A Jastrow factor for the transverse-field Ising model on a tree of eight sites

Each site has a spin ½ with Pauli matrices X, Y, Z, and a string is a product of these. Enclose the lowest eigenvalue E₀ of
  (a) H = Z₁Z₂ − 3Z₂Z₃ − 3Z₃Z₄ + Z₄Z₅ − 3Z₅Z₆ + Z₅Z₇ + Z₇Z₈ − X₁ − X₂ − 2X₃ − 5X₄ − 2X₅ − 2X₆ − 5X₇ − 5X₈
  (b) H = Z₁Z₂ + Z₂Z₃ + Z₃Z₄ + Z₄Z₅ + Z₅Z₆ + Z₅Z₇ + 2Z₇Z₈ − 4X₁ − X₂ − 2X₃ − X₄ − 2X₅ − 2X₆ − 4X₇ − 4X₈

Bounds are rounded outwards (lower ones down, upper ones up). Percentages come from the rounded numbers as printed.

(a) Call a bond broken if its ZZ term is positive, and let ψ be the product of a factor x for each broken bond. No off-diagonal element of H is positive, so the least value of Hψ/ψ is a lower bound (Barta). Flipping a spin multiplies ψ by x for each of its bonds that breaks, and by 1/x for each that heals. Divide the size of each ZZ coupling into shares for its first and second site. Then Hψ/ψ is a sum over sites of a field term, the coefficient of X times those factors, and a bond term, the shares of the broken bonds minus those of the others. Each site can be minimized separately. Take
bond | x | shares of its two sites
1–2 | 1/2 | 3/4, 1/4
2–3 | 3/5 | 5/4, 7/4
3–4 | 3/5 | 1/2, 5/2
4–5 | 7/8 | 3/4, 1/4
5–6 | 1/2 | 7/4, 5/4
5–7 | 6/7 | 1/4, 3/4
7–8 | 7/8 | 1/2, 1/2
Each line names a site's bonds, and gives its field term plus its bond term for every pattern, in binary order with 1 for broken (00, 01, 10, 11 for two bonds):
  site 1 (1–2), x = (1/2), shares (3/4): −1/2 − 3/4, −2 + 3/4; least −5/4
  site 2 (1–2, 2–3), x = (1/2, 3/5), shares (1/4, 5/4): −3/10 − 3/2, −5/6 + 1, −6/5 − 1, −10/3 + 3/2; least −11/5
  site 3 (2–3, 3–4), x = (3/5, 3/5), shares (7/4, 1/2): −18/25 − 9/4, −2 − 5/4, −2 + 5/4, −50/9 + 9/4; least −119/36
  site 4 (3–4, 4–5), x = (3/5, 7/8), shares (5/2, 3/4): −21/8 − 13/4, −24/7 − 7/4, −175/24 + 7/4, −200/21 + 13/4; least −527/84
  site 5 (4–5, 5–6, 5–7), x = (7/8, 1/2, 6/7), shares (1/4, 7/4, 1/4): −3/4 − 9/4, −49/48 − 7/4, −3 + 5/4, −49/12 + 7/4, −48/49 − 7/4, −4/3 − 5/4, −192/49 + 7/4, −16/3 + 9/4; least −37/12
  site 6 (5–6), x = (1/2), shares (5/4): −1 − 5/4, −4 + 5/4; least −11/4
  site 7 (5–7, 7–8), x = (6/7, 7/8), shares (3/4, 1/2): −15/4 − 5/4, −240/49 − 1/4, −245/48 + 1/4, −20/3 + 5/4; least −65/12
  site 8 (7–8), x = (7/8), shares (1/2): −35/8 − 1/2, −40/7 + 1/2; least −73/14
So E₀ ≥ −5/4 − 11/5 − 119/36 − 527/84 − 37/12 − 11/4 − 65/12 − 73/14 ≥ −29.4937.

For an upper bound, start from the state with X₁ = X₂ = X₃ = X₄ = X₅ = X₆ = X₇ = X₈ = 1. With c = cos θ and s = sin θ, U = exp(iθG/2) has U†PU = cP + i·sPG if P anticommutes with G. Apply U in turn for
  G = Y₂Z₃, c₁ = 21/29, s₁ = 20/29
  G = Z₅Y₆, c₂ = 4/5, s₂ = 3/5
  G = Z₃Y₄, c₃ = 12/13, s₃ = 5/13
  G = Y₁Z₂, c₄ = 4/5, s₄ = −3/5
Only products of the fixed strings have nonzero means in the starting state, so ⟨Z₁Z₂⟩ = s₄ = −3/5, ⟨Z₂Z₃⟩ = s₁ = 20/29, ⟨Z₃Z₄⟩ = s₃ = 5/13, ⟨Z₄Z₅⟩ = ⟨Z₅Z₇⟩ = ⟨Z₇Z₈⟩ = 0, ⟨Z₅Z₆⟩ = s₂ = 3/5, ⟨X₁⟩ = c₄ = 4/5, ⟨X₂⟩ = c₁c₄ = 84/145, ⟨X₃⟩ = c₁c₃ = 252/377, ⟨X₄⟩ = c₃ = 12/13, ⟨X₅⟩ = ⟨X₆⟩ = c₂ = 4/5, ⟨X₇⟩ = ⟨X₈⟩ = 1. This gives ⟨H⟩ = −3/5 − 3·(20/29) − 3·(5/13) − 3·(3/5) − 4/5 − 84/145 − 2·(252/377) − 5·(12/13) − 2·(4/5) − 2·(4/5) − 5 − 5 ≤ −26.1543.

Hence −29.4937 ≤ E₀ ≤ −26.1543, a gap of 13% of the trial energy's depth below the spectrum's mean (at 0). Numerically (uncertified) E₀ ≈ −26.4800, so the lower bound has 90% of the slack.

(b) Take
bond | x | shares of its two sites
1–2 | 4/5 | 3/4, 1/4
2–3 | 3/4 | 1/2, 1/2
3–4 | 3/4 | 3/4, 1/4
4–5 | 4/5 | 1/4, 3/4
5–6 | 3/4 | 1/2, 1/2
5–7 | 7/8 | 1/4, 3/4
7–8 | 3/4 | 1, 1
The site terms are
  site 1 (1–2), x = (4/5), shares (3/4): −16/5 − 3/4, −5 + 3/4; least −17/4
  site 2 (1–2, 2–3), x = (4/5, 3/4), shares (1/4, 1/2): −3/5 − 3/4, −16/15 + 1/4, −15/16 − 1/4, −5/3 + 3/4; least −27/20
  site 3 (2–3, 3–4), x = (3/4, 3/4), shares (1/2, 3/4): −9/8 − 5/4, −2 + 1/4, −2 − 1/4, −32/9 + 5/4; least −19/8
  site 4 (3–4, 4–5), x = (3/4, 4/5), shares (1/4, 1/4): −3/5 − 1/2, −15/16, −16/15, −5/3 + 1/2; least −7/6
  site 5 (4–5, 5–6, 5–7), x = (4/5, 3/4, 7/8), shares (3/4, 1/2, 1/4): −21/20 − 3/2, −48/35 − 1, −28/15 − 1/2, −256/105, −105/64, −15/7 + 1/2, −35/12 + 1, −80/21 + 3/2; least −51/20
  site 6 (5–6), x = (3/4), shares (1/2): −3/2 − 1/2, −8/3 + 1/2; least −13/6
  site 7 (5–7, 7–8), x = (7/8, 3/4), shares (3/4, 1): −21/8 − 7/4, −14/3 + 1/4, −24/7 − 1/4, −128/21 + 7/4; least −53/12
  site 8 (7–8), x = (3/4), shares (1): −3 − 1, −16/3 + 1; least −13/3
So E₀ ≥ −17/4 − 27/20 − 19/8 − 7/6 − 51/20 − 13/6 − 53/12 − 13/3 = −2713/120 ≥ −22.6084.

For an upper bound, take these blocks side by side (unnormalized, with Z = 1 on ↑):
  3|↑↑↑⟩ + 4|↑↑↓⟩ + 5|↑↓↑⟩ + 4|↑↓↓⟩ + 4|↓↑↑⟩ + 5|↓↑↓⟩ + 4|↓↓↑⟩ + 3|↓↓↓⟩ on sites 1, 2 and 3, with ⟨X₁⟩ = ⟨X₃⟩ = 32/33, ⟨X₂⟩ = 31/33, ⟨Z₃⟩ = 0, ⟨Z₁Z₂⟩ = ⟨Z₂Z₃⟩ = −8/33
  2|↑↑↑⟩ + 3|↑↑↓⟩ + 4|↑↓↑⟩ + 3|↑↓↓⟩ + 3|↓↑↑⟩ + 4|↓↑↓⟩ + 3|↓↓↑⟩ + 2|↓↓↓⟩ on sites 4, 5 and 6, with ⟨X₄⟩ = ⟨X₆⟩ = 18/19, ⟨Z₄⟩ = ⟨Z₅⟩ = 0, ⟨X₅⟩ = 17/19, ⟨Z₄Z₅⟩ = ⟨Z₅Z₆⟩ = −6/19
  3|↑↑⟩ + 4|↑↓⟩ + 4|↓↑⟩ + 3|↓↓⟩ on sites 7 and 8, with ⟨X₇⟩ = ⟨X₈⟩ = 24/25, ⟨Z₇⟩ = 0, ⟨Z₇Z₈⟩ = −7/25
A term's mean is the product of its parts' means in the blocks. This gives ⟨H⟩ = −8/33 − 8/33 − 6/19 − 6/19 + 2·(−7/25) − 4·(32/33) − 31/33 − 2·(32/33) − 18/19 − 2·(17/19) − 2·(18/19) − 4·(24/25) − 4·(24/25) ≤ −20.7455.

Hence −22.6084 ≤ E₀ ≤ −20.7455, a gap of 9.0% of the trial energy's depth below the spectrum's mean (at 0). Numerically E₀ ≈ −21.0774, so the lower bound has 82% of the slack.